Quenched free energy of a disordered monomer–dimer gas on a ladder

Dimers cover bonds of an infinite two-leg ladder without sharing sites. A step adds a rung, with weight u for a dimer on it, and x for each dimer from it to the next rung. Steps are independently of type A with u = 6 or B with u = 4, equally likely, and x = 2 throughout. Bound γ = lim ⟨ln Z⟩/N = −βf per step.

Bounds are rounded outwards (lower ones down, upper ones up), as are the least and greatest ratios below. Gaps come from the printed numbers.

The state is the number of dimers that reach forward, 0, 1 or 2. From the old state (row) to the new (column), the transfer matrices are A = [7 4 4; 1 2 0; 1 0 0] and B = [5 4 4; 1 2 0; 1 0 0].

By Jensen, averaging Z itself bounds γ from above: (1/2)A + (1/2)B = [6 4 4; 1 2 0; 1 0 0] has the characteristic polynomial λ³ − 8λ² + 4λ + 8 and top eigenvalue 7.3022, so γ ≤ 1.9882. Multiplying each type's matrix by some c > 0 only adds ⟨ln c⟩ to γ, but can improve this annealed bound (Morita). Annealing shifts the types' frequencies to 0.556 and 0.444, and c = (4, 5) counters that. It gives [53 36 36; 9 18 0; 9 0 0]/2, with eigenvalue 32.4502, and subtracting (1/2) ln 4 + (1/2) ln 5 leaves γ ≤ 1.9819. Such weights on runs of 2, 3 and 4 steps give 1.9818378, 1.9818378 and 1.9818378. From below, ln Z is convex in the entries' logarithms, so each entry may be replaced by its geometric mean: [5.9161 4 4; 1 2 0; 1 0 0] has eigenvalue 7.2334, and γ ≥ 1.9787.

End the product of matrices with the column e = (4, 1, 1), which doesn't change γ. A step M after the k steps W multiplies Z by a weighted mean of the ratios of WMe's components to We's, whatever came earlier. So the mean logarithms of the least and greatest ratio bound γ.
k = 0: Ae = (36, 6, 4): 4 to 9; Be = (28, 6, 4): 4 to 7. So ln 4 ≤ γ ≤ (1/2) ln 9 + (1/2) ln 7, or 1.386 ≤ γ ≤ 2.072.
k = 1: AAe = (292, 48, 36): 8 to 9; ABe = (236, 40, 28): 59/9 to 7; BAe = (220, 48, 36): 55/7 to 9; BBe = (180, 40, 28): 45/7 to 7. So (1/4) ln 8 + (1/4) ln(59/9) + (1/4) ln(55/7) + (1/4) ln(45/7) ≤ γ ≤ (1/2) ln 9 + (1/2) ln 7, or 1.970 ≤ γ ≤ 2.072.
k = 2: AAAe = (2380, 388, 292): 97/12 to 595/73; AABe = (1924, 316, 236): 59/9 to 481/73; ABAe = (1876, 316, 220): 55/7 to 469/59; ABBe = (1532, 260, 180): 45/7 to 13/2; BAAe = (1796, 388, 292): 97/12 to 449/55; BABe = (1452, 316, 236): 59/9 to 33/5; BBAe = (1436, 316, 220): 55/7 to 359/45; BBBe = (1172, 260, 180): 45/7 to 293/45. So 1.973 ≤ γ ≤ 1.984.
k = 3: AAAAe = (19380, 3156, 2380): 789/97 to 595/73; AAABe = (15676, 2556, 1924): 6.586 to 481/73; AABAe = (15276, 2508, 1876): 627/79 to 469/59; AABBe = (12484, 2052, 1532): 6.488 to 513/79; ABAAe = (15292, 2572, 1796): 643/79 to 449/55; ABABe = (12372, 2084, 1452): 6.594 to 33/5; ABBAe = (12196, 2068, 1436): 517/65 to 359/45; ABBBe = (9964, 1692, 1172): 6.503 to 293/45; BAAAe = (14620, 3156, 2380): 789/97 to 595/73; BAABe = (11828, 2556, 1924): 6.585 to 481/73; BABAe = (11524, 2508, 1876): 7.936 to 469/59; BABBe = (9420, 2052, 1532): 785/121 to 513/79; BBAAe = (11700, 2572, 1796): 643/79 to 449/55; BBABe = (9468, 2084, 1452): 6.593 to 33/5; BBBAe = (9324, 2068, 1436): 517/65 to 359/45; BBBBe = (7620, 1692, 1172): 6.501 to 293/45. The unrounded ratios give 1.9814 ≤ γ ≤ 1.9831.

Gaps are relative to the plain annealed bound's excess over the last row's midpoint, 0.0064.
k | sequences | γ ≥ | γ ≤ | gap | time
3 | 16 | 1.9814 | 1.9831 | 27% | <0.01 s
4 | 32 | 1.98167 | 1.98188 | 3.3% | <0.01 s
5 | 64 | 1.981818 | 1.981862 | 0.69% | <0.01 s
6 | 128 | 1.9818327 | 1.9818402 | 0.12% | <0.01 s
7 | 256 | 1.9818369 | 1.9818385 | 0.025% | <0.01 s
8 | 512 | 1.98183758 | 1.98183789 | 0.0048% | <0.01 s

The periodic chain AB = [43 36 28; 7 8 4; 5 4 4] grows at 1.9790 per step, below γ. Long pure stretches, with eigenvalues 8.1425 and 6.5033, give 1.9847, above γ.